Choosing moments to bound the energy of an acyclic C₁₄H₁₆ non-Kekulé diradical in the Pariser–Parr–Pople model

The molecule is C₁₄H₁₆, with the SMILES [CH2]C=CC(C=CC=C)=CC=CC([CH2])=C. Its 14 carbons, numbered in that order, have one π orbital each, and the 13 bonds are 1–2–…–8, 9–10–11–12–13, 4–9 and 12–14. The Hamiltonian is H = −t Σ hᵢⱼ + U Σ nᵢ↑nᵢ↓ + Σ Vᵢⱼ(nᵢ − 1)(nⱼ − 1), where hᵢⱼ = Σσ (c†ᵢσ cⱼσ + h.c.) hops along a bond. Here t = 2.4 eV and U = 11.13 eV. The geometry is idealized as flat, with bonds of 1.4 Å and 120° angles; 1–2–3–4, 2–3–4–5, 9–4–5–6, 3–4–9–10, 4–5–6–7, 5–6–7–8, 4–9–10–11, 9–10–11–12 and 10–11–12–14 are trans. The last sum has each pair of atoms once. At r Å apart, Vᵢⱼ is the Mataga–Nishimoto form U/(1 + Ur/14.4) rounded to 0.01 eV, which at the shortest distances gives 5.35 eV at 1.40 Å, 3.87 eV at 2.425 Å and 3.52 eV at 2.80 Å.

E₀ is the lowest energy of this finite lattice model with 14 π electrons. Which of nine families of constraints raise a lower bound on it most?

Bounds are rounded outwards (lower ones down, upper ones up). Unless stated otherwise, gaps and percentages come from the printed numbers.

The Hückel levels are ±5.060, ±4.453, ±3.731, ±3.107, ±2.213, ±0.992 and 0 (twice) eV, so 14 free electrons leave an open shell, with two in the two orbitals at 0 eV, at a total of −39.11 eV. With the interaction, the best determinant found, with Sᶻ = 1, gives E₀ ≤ −20.966 eV, and a matrix-product state of bond dimension 200 gives E₀ ≤ −23.393 eV. Their difference, 2.427 eV, serves as the correlation energy.

A ground state makes the matrix ⟨A†B⟩ positive semidefinite for A, B in any list of operators, and has ⟨A†(Σnᵢ − 14)⟩ = 0, so the least ⟨H⟩ under these conditions is a lower bound. The first list has 1, cᵢσ, nᵢ, nᵢ↑nᵢ↓, cᵢ↑cᵢ↓, the spins Sᵢ and their adjoints. Averaging over spin rotations and particle–hole conjugation leaves 426 unknown moments, and the bound is −39.111 eV, which up to rounding is no better than dropping the interaction. No state has the optimal moments found. They make atom 7 empty, single and double with probabilities p₀ = 0.000, p₁ = 1.000 and p₂ = 0.000, for which Cauchy–Schwarz limits √(⟨h₆₇⟩² + ⟨h₇₈⟩²) to √(8p₁)(√p₀ + √p₂) = 0.00, yet they have √(0.963² + 1.744²) = 1.99.

At atom 4 the equations of motion are
  [c₄↑, H] = −2.4c₃↑ − 2.4c₅↑ − 2.4c₉↑ + 11.13n₄↓c₄↑ + φc₄↑,
  [n₄↓c₄↑, H] = 11.13n₄↓c₄↑ + φn₄↓c₄↑ − 2.4(n₄↓c₃↑ − S⁻₄c₃↓ + c†₃↓c₄↑c₄↓) − 2.4(n₄↓c₅↑ − S⁻₄c₅↓ + c†₅↓c₄↑c₄↓) − 2.4(n₄↓c₉↑ − S⁻₄c₉↓ + c†₉↓c₄↑c₄↓),
where φ = 5.35(n₃ − 1) + 5.35(n₅ − 1) + 5.35(n₉ − 1) + 3.87(n₂ − 1) + … is the potential of the other atoms.
They suggest some of these nine candidates, each taken together with adjoints, spin-rotated images and i ↔ j:
- Hubbard operators: nᵢ↓cᵢ↑ on the 14 atoms
- hops: Σσ c†ᵢσ cⱼσ on the 13 bonds
- triplet pairs: cᵢ↑cⱼ↑ on the 13 bonds
- spin-dressed electrons: Sᶻᵢcⱼ↑ + S⁻ᵢcⱼ↓ on the 13 bonds
- charge-dressed electrons: nᵢcⱼ↑ on the 13 bonds
- electron triples: cᵢ↑cᵢ↓cⱼ↑ on the 13 bonds
- spin twists: Sᵢ×Sⱼ on the 13 bonds
- distant spin dressings: Sᶻᵢcₖ↑ + S⁻ᵢcₖ↓ on the 14 pairs i, k two bonds apart
- two-site density matrices: ρ ⪰ 0 on the 13 bonds

Each round tries every candidate left. The table gives the share of the remaining gap that it closes, and the best is kept. A row ends when its family is kept. We stop after six rounds. Figures for sets whose bounds aren't printed use unrounded values.

candidate | round 1 | round 2 | round 3 | round 4 | round 5 | round 6
Hubbard operators | 73%
hops | 48% | 19% | 7% | 20% | 28%
triplet pairs | 0% | 0% | 0% | 0% | 0% | 0%
spin-dressed electrons | 0% | 30% | 37%
charge-dressed electrons | 53% | 37%
electron triples | 0% | 5% | 2% | 0.1% | <0.1% | 1%
spin twists | 0% | 0% | 0% | 3% | 0.1% | 0.3%
distant spin dressings | 0% | 23% | 27% | 22%
two-site density matrices | 32% | 5% | 1% | 0.1% | 0.1% | 28%

round | added | moments | largest block | seconds for the kept set | E₀ ≥ | gap/correlation energy
1 | Hubbard operators | 560 | 28 | 0.1 | −27.654 | 176%
2 | charge-dressed electrons | 1014 | 54 | 0.7 | −26.070 | 110%
3 | spin-dressed electrons | 1724 | 80 | 3.0 | −25.070 | 69%
4 | distant spin dressings | 2785 | 108 | 9.1 | −24.699 | 54%
5 | hops | 3055 | 108 | 13 | −24.331 | 39%
6 | two-site density matrices | 3055 | 108 | 14 | −24.069 | 28%

The spin-dressed electrons work together with the Hubbard operators: they raise the bound by under 0.001 eV in round 1, but by 1.268 eV in round 2. Once the Hubbard operators are in, the gain from charge-dressed electrons falls from 8.337 eV to 1.584 eV. Leaving one family out of the final set multiplies its gap by 1.61 (Hubbard operators), 1.17 (charge-dressed electrons), 2.2 (spin-dressed electrons), 1.70 (distant spin dressings), 1.93 (hops) and 1.39 (two-site density matrices).

Here are some uncertified moments of the optima found, beside the trial state's. Spin correlations are left out where the energy needn't fix them yet.

moment | round 1 | round 2 | round 6 | trial state
⟨n₁↑n₁↓⟩ | 0.089 | 0.092 | 0.103 | 0.110
⟨n₂↑n₂↓⟩ | 0.155 | 0.152 | 0.149 | 0.151
⟨n₃↑n₃↓⟩ | 0.127 | 0.120 | 0.135 | 0.137
⟨n₄↑n₄↓⟩ | 0.168 | 0.165 | 0.167 | 0.168
⟨n₅↑n₅↓⟩ | 0.135 | 0.137 | 0.144 | 0.145
⟨h₁₂⟩ | 1.399 | 1.398 | 1.376 | 1.452
⟨h₂₃⟩ | 1.145 | 1.081 | 1.038 | 0.938
⟨h₃₄⟩ | 1.063 | 1.068 | 1.085 | 1.124
⟨h₄₅⟩ | 0.987 | 0.968 | 0.854 | 0.781
⟨h₄₉⟩ | 1.037 | 1.008 | 1.023 | 0.983
⟨S₁·S₂⟩ | – | – | −0.395 | −0.427
⟨S₂·S₃⟩ | – | – | −0.235 | −0.191
⟨S₃·S₄⟩ | – | – | −0.247 | −0.263
⟨S₄·S₅⟩ | – | – | −0.151 | −0.124

The mean occupations per one-electron orbital, each rounded on its own, are:

level | round 1 | round 2 | round 6 | trial state
−5.060 | 1.975 | 1.964 | 1.936 | 1.935
−4.453 | 1.964 | 1.950 | 1.920 | 1.915
−3.731 | 1.950 | 1.931 | 1.908 | 1.901
−3.107 | 1.927 | 1.911 | 1.885 | 1.867
−2.213 | 1.867 | 1.851 | 1.833 | 1.808
−0.992 | 1.591 | 1.573 | 1.691 | 1.680
0.000 | 1.000 | 1.000 | 1.000 | 1.000
0.992 | 0.409 | 0.427 | 0.309 | 0.320
2.213 | 0.133 | 0.149 | 0.167 | 0.192
3.107 | 0.073 | 0.089 | 0.115 | 0.133
3.731 | 0.050 | 0.069 | 0.092 | 0.099
4.453 | 0.037 | 0.050 | 0.080 | 0.085
5.060 | 0.025 | 0.036 | 0.064 | 0.065

With the multipliers checked in interval arithmetic, the families kept give −24.069 ≤ E₀ ≤ −23.393 eV. For the plain Hubbard model on the same graph, in units of t, here is the bracket with the first list and Hubbard operators, and the share of it that one more family closes.

model | Hubbard, U = 1t | Hubbard, U = 2t | Hubbard, U = 4t
E₀ ≤ | −13.276 | −10.812 | −7.409
E₀ ≥ | −13.653 | −11.614 | −8.735
hops | 0% | 0% | 0%
triplet pairs | 0% | 0% | 0%
spin-dressed electrons | 60% | 59% | 56%
charge-dressed electrons | 14% | 17% | 19%
electron triples | 0% | 0% | 0%
spin twists | 0% | 0% | 0%
distant spin dressings | 51% | 42% | 32%
two-site density matrices | 0% | 0% | 0%